Partition function of an Ising spin glass on a Möbius ladder of 7 rungs

Spins σ = ±1 on sites a to n have H = −ΣJσσ′ over 21 bonds.
J = 1: ab, ah, bi, cj, de, ef, el, fg, fm, gn
J = −1: an, bc, cd, dk, gh, hi, ij, jk, kl, lm, mn
Bound ln Z at kT = 2.

Bounds are rounded outwards (lower ones down, upper ones up), and the gaps between them come from the printed numbers.

As a trial state, keep only the tree an, bc, cj, de, dk, ef, fg, gh, gn, hi, ij, kl, lm. Correlations multiply along it, with t = tanh(1/2) = 0.4621, so the other bonds' J⟨σσ⟩ are: ab via nghijc, −t⁷; ah via ng, t³; bi via cj, t³; cd via jihgfe, t⁷; el via dk, t³; fm via edkl, −t⁵; jk via ihgfed, −t⁷; mn via lkdefg, t⁷. Gibbs–Bogoliubov adds (3t³ − t⁵)/T to 14 ln 2 + 13 ln cosh(1/2), so ln Z ≥ 11.403. Retuning the tree's correlations gives 11.452, with cj moving most, to 0.58.

If a random tree contains each bond with probability ρ, then H is the mean of tree models with couplings J/ρ, and convexity bounds ln Z from above. With the two trees
ab, an, bc, bi, de, dk, ef, fm, gh, hi, jk, kl, mn
ab, ah, cd, cj, de, dk, el, fg, gn, hi, ij, lm, mn
equally likely, ln Z ≤ 14 ln 2 + 5 ln cosh(1/2) + 8 ln cosh(1) ≤ 13.775. Over all 35,301 spanning trees, ρ is the effective resistance: 71/123 on ah, bi, cj, dk, el, fm, gn; 551/861 on ab, an, bc, cd, de, ef, fg, gh, hi, ij, jk, kl, lm, mn. That gives 13.556.

Any n sites can hold Σρ ≤ n − 1, and within that limit the best ρ evens out |J|/ρ. The densest part is the whole graph, with Σ|J| = 21 for 13 tree bonds. So ln Z ≤ 14 ln 2 + 13 ln cosh(21/26) ≤ 13.551, whatever the signs.

Splitting Z by the relative signs of some spins merges them into one, which feels the sum of their fields. Each line bounds one branch's ln Z with its own best ρ, after any constant ΣJσσ′/T among the merged spins.
a = i: field 2b − j − n; 13 ln 2 + ln cosh(1) + 10 ln cosh(4/5) + ln cosh(1/2) ≤ 12.4724
a = −i: field 2h + j − n; 13 ln 2 + ln cosh(1) + 10 ln cosh(4/5) + ln cosh(1/2) ≤ 12.4724
a = i = c: field b − d − n; 12 ln 2 + 8 ln cosh(3/4) + 3 ln cosh(1/2) ≤ 10.745
a = i = −c: field 3b + d − 2j − n; 12 ln 2 + ln cosh(3/2) + ln cosh(1) + 8 ln cosh(13/16) + ln cosh(1/2) ≤ 12.120
a = −i = c: field −b − d + 2h + 2j − n; 12 ln 2 + 2 ln cosh(1) + 8 ln cosh(7/8) + ln cosh(1/2) ≤ 12.043
a = −i = −c: field b + d + 2h − n; 12 ln 2 + ln cosh(1) + 8 ln cosh(13/16) + 2 ln cosh(1/2) ≤ 11.385
a = i = c = k: field b − 2d − j − l − n; 11 ln 2 + ln cosh(1) + 6 ln cosh(5/6) + 3 ln cosh(1/2) ≤ 10.298
a = i = c = −k: field b + j + l − n; 11 ln 2 + 6 ln cosh(3/4) + 4 ln cosh(1/2) ≤ 9.655
a = i = −c = k: field 3b − 3j − l − n; 11 ln 2 + 2 ln cosh(3/2) + 6 ln cosh(3/4) + 2 ln cosh(1/2) ≤ 11.126
a = i = −c = −k: field 3b + 2d − j + l − n; 11 ln 2 + ln cosh(3/2) + ln cosh(1) + 6 ln cosh(5/6) + 2 ln cosh(1/2) ≤ 11.034
a = −i = c = k: field −b − 2d + 2h + j − l − n; 11 ln 2 + 2 ln cosh(1) + 6 ln cosh(11/12) + 2 ln cosh(1/2) ≤ 10.964
a = −i = c = −k: field −b + 2h + 3j + l − n; 11 ln 2 + ln cosh(3/2) + ln cosh(1) + 6 ln cosh(5/6) + 2 ln cosh(1/2) ≤ 11.034
a = −i = −c = k: field b + 2h − j − l − n; 11 ln 2 + ln cosh(1) + 6 ln cosh(5/6) + 3 ln cosh(1/2) ≤ 10.298
a = −i = −c = −k: field b + 2d + 2h + j + l − n; 11 ln 2 + 2 ln cosh(1) + 6 ln cosh(11/12) + 2 ln cosh(1/2) ≤ 10.964
The table sums Z over these branches and those of further splits, giving each its own retuned tree for the lower bound. The spins are picked greedily for the upper bound, in an untimed search. Gaps are relative to ln Z − 14 ln 2, which by enumeration is 2.434.
spins merged | ln Z ≥ | ln Z ≤ | gap | time
ai | 11.623 | 13.166 | 63% | 0.1 s
aic | 11.723 | 13.098 | 56% | 0.2 s
aick | 11.839 | 12.854 | 42% | 0.4 s
aickm | 12.015 | 12.593 | 24% | 0.7 s
aickme | 12.103 | 12.304 | 8.3% | 0.6 s
aickmeg | 12.138 | 12.139 | 0.041% | 0.2 s

Of seven rings of 4 bonds, abih, cdkj, efml and fgnm are frustrated. Enumeration gives the levels −15 (×4), −13 (×46), −11 (×182), −9 (×432), … and ln Z = 12.138. Bethe's choice ρ = 1 gives 12.226, which the bounds already show to be too high. At other temperatures, without branching, ln Z is bounded as follows.
T | tree ≥ | exact | reweighted ≤
8 | 9.80 | 9.87 | 9.97
4 | 10.11 | 10.35 | 10.74
1 | 16.89 | 17.71 | 22.20
1/2 | 31.42 | 31.59 | 42.72